A moment bootstrap for the site-dependent Hubbard model on a chain with triangles, four-rings and three sites per cell at n = 4/3

Spin-½ electrons move on an infinite one-dimensional lattice with sites A, B and C in each cell. Each cell's bonds, with the far end's cell offset in brackets, are of three types:
  α: A–B
  β: A–C, B–C
  γ: A–A(1), B–B(1)
Coordination numbers are 4 for A and B, and 2 for C.

  H = −Σ_bonds t T_ij + Σ_sites U d_i,

with T_ij = Σ_σ (c†_iσ c_jσ + h.c.), n_i = n_i↑ + n_i↓ and d_i = n_i↑ n_i↓. Here t = 1; U = 0 on A and B; U = 2 on C. There are n = 4/3 electrons per site, or 4 per cell, and e is the ground-state energy per site. Which families of operators raise the lower bound on e most?

Bounds on e are rounded outwards (lower ones down, upper ones up). Gaps and percentages come from the rounded bounds.

For any operators O_a, the matrix ⟨O_a† O_b⟩ is positive semidefinite. The expectation values (moments) of a ground state averaged over the symmetries of H obey this. So the least energy of all symmetric moments that do, and that have the given density, is a lower bound, which a sum of squares certifies. Sites are named by position, so B1 is site B of cell 1. The equations of motion
  [c↑(A1), H] = −[c↑(A0) + c↑(B1) + c↑(C1) + c↑(A2)],
  [c↑(C0), H] = −[c↑(A0) + c↑(B0)] + 2 n↓(C0) c↑(C0)
suggest which O to try.

Positive density matrices on single bonds, kept throughout, give e ≥ −1.96345. At that optimum the amplitudes g = ⟨c†_i↑ c_j↑⟩ around site A have Σg² = 3 × 0.3568² + 0.3167² ≈ 0.482, above Pauli's limit ⟨n↑⟩(1 − ⟨n↑⟩) = 0.643 × 0.357 ≈ 0.230. Operators are taken from windows: those of radius 0 to 5, counted in bonds, around the site A0 hold 1, 5, 11, 17, 23 and 29 sites. Taking as O every c_i and c†_i in the largest window gives −1.12538. That optimum has Σg² = 0.092² + 0.194² + 2 × 0.199² ≈ 0.125. The site is empty, spin up, spin down or doubly occupied with probabilities 0.040, 0.225, 0.225 and 0.510, for which Cauchy–Schwarz allows 0.225(√0.040 + √0.510)² ≈ 0.188. Adding b_iσ = (2n_i,−σ − 1)c_iσ gives −1.08177. With windows of radius 0, 1, 2, 3 and 5 this bound is −1.96345, −1.25147, −1.10995, −1.09126 and −1.08177.

Upper bounds come from trial states. Uncorrelated sites, filled at random so as to minimize just the on-site terms, have energy 0. A Hartree–Fock state (local spins up to 0.35, a net spin of 0.12 per site) gives e ≤ −1.01720. Matrix-product states of bond dimension 16, 40 and 100 give e ≤ −0.95360, −0.98627 and −0.98992. A gap is the distance from a lower bound to −1.01720, relative to the energy 1.01720 gained over the uncorrelated sites.

Each round now tries every remaining family and keeps the best. One-site operators fill the window of radius 2, and the others that of radius 1, which has 5 bonds. Here a pair i, j is a bond; a triple i, j, k is any three connected sites; l is two bonds from i; ñ_i = n_i − 1; S is the spin. Adjoints and all spin components are included. The 3-site ρ is the density matrix of the sites A0 B0 C0, A0 B0 A1, A0 C0 A1 and A0 A1 A2. A ground state also has ⟨[H, O]⟩ = 0, which is tried for number-conserving O of low degree whose equation needs no new moments. Trials above a size limit were skipped. Each entry is the rise of the rounded lower bound, in percent of the distance 0.06457 from −1.08177 to the upper bound, and 0 stands for anything under 0.05.
family | new moments at first | round 1 | round 2 | round 3 | round 4 | round 5 | round 6
{n_i, n_i², S_i, c†_i c_j} | 110 | 10.5 | 0.1 | 0.4 | 0 | 0.1 | 0
{c_i c_i, c_i c_j} | 39 | 0 | 0 | 0 | 0 | 0 | 0
ñ_i c_j | 168 | 10.5 | 1.7 | 1.8 | 0.6 | 1.4 | kept
S_i c_j | 173 | 33.6 | kept | kept | kept | kept | kept
c†_i c_j c_j | 169 | 1.2 | 0.5 | 0.9 | 0.7 | kept | kept
S_i S_j | 11 | 0 | 0 | 0 | 0 | 0 | 0
S_i b_j | 173 | 6.8 | 0.6 | 0.8 | 0.2 | 0.2 | 0.1
c†_i c_j c_k | 999 | 4.1 | 1.6 | not tried | not tried | not tried | not tried
S_i c_l | 241 | 2.4 | 2.8 | kept | kept | kept | kept
3-site ρ | 236 | 18.4 | 1.6 | 2.9 | kept | kept | kept
⟨[H, O]⟩ = 0 | 0 | 5.3 | 0.5 | 0.6 | 0.7 | 0.7 | 2.8
Once ñ_i c_j is in, the gain from ⟨[H, O]⟩ = 0 grows from 0.7% to 2.8%. Most of what 3-site ρ offered in round 1 is also supplied by S_i c_j. Most of what {n_i, n_i², S_i, c†_i c_j} offered in round 1 is also supplied by S_i c_j.

In the ladder each row adds to those above it. The last columns are some uncertified means at one optimum. Sums and limits use their unrounded values.
added | moments | largest matrix | seconds for this solve alone | lower bound | gap | d_i on C | T_ij on α | T_ij on β | T_ij on γ | S_i·S_j on β | Σg² | its Cauchy–Schwarz limit
bonds only | 30 | 4 | <0.1 | −1.96345 | 93% | 0.462 | 1.427 | 1.267 | 1.427 | −0.110 | 0.482 | 0.227
c_i | 65 | 29 | <0.1 | −1.12538 | 11% | 0.069 | 0.368 | 0.777 | 0.796 | −0.316 | 0.125 | 0.188
b_i | 144 | 58 | <0.1 | −1.08177 | 6.3% | 0.118 | 0.418 | 0.732 | 0.799 | −0.215 | 0.124 | 0.199
S_i c_j | 317 | 68 | 0.2 | −1.06008 | 4.2% | 0.177 | 0.429 | 0.716 | 0.836 | −0.056 | 0.131 | 0.202
S_i c_l | 564 | 78 | 0.4 | −1.05828 | 4.0% | 0.178 | 0.430 | 0.719 | 0.832 | −0.051 | 0.130 | 0.202
3-site ρ | 745 | 78 | 0.9 | −1.05640 | 3.9% | 0.178 | 0.429 | 0.719 | 0.830 | −0.054 | 0.130 | 0.201
c†_i c_j c_j | 896 | 88 | 1 | −1.05593 | 3.8% | 0.179 | 0.430 | 0.718 | 0.831 | −0.054 | 0.130 | 0.201
ñ_i c_j | 1057 | 98 | 2 | −1.05505 | 3.7% | 0.180 | 0.430 | 0.716 | 0.831 | −0.054 | 0.130 | 0.201
⟨[H, O]⟩ = 0 | 1057 | 98 | 1 | −1.05325 | 3.5% | 0.191 | 0.431 | 0.720 | 0.836 | −0.053 | 0.131 | 0.202
all the others at once | 2316 | 144 | 9 | −1.05225 | 3.4% | 0.191 | 0.429 | 0.720 | 0.835 | −0.054 | 0.131 | 0.202

From the bound −1.05325 after round 6, leaving out c_i costs 0.16058; b_i costs 0.01200; S_i c_j costs 0.01035; ñ_i c_j costs 0.00225; c†_i c_j c_j costs 0.00200; ⟨[H, O]⟩ = 0 costs 0.00180; S_i c_l costs 0.00180; 3-site ρ costs 0.00118.

The gap 0.03505 of the best bound splits among the terms of H by the difference of their uncertified means:
term | coefficient per site | mean in the bound | in the best trial state | part of the gap
d_i on C | 2/3 | 0.191 | 0.163 | −0.019
T_ij on α bonds | −1/3 | 0.429 | 0.412 | 0.006
T_ij on β bonds | −2/3 | 0.720 | 0.693 | 0.018
T_ij on γ bonds | −2/3 | 0.835 | 0.790 | 0.030

Result: −1.05225 ≤ e ≤ −1.01720, a gap of 3.4%.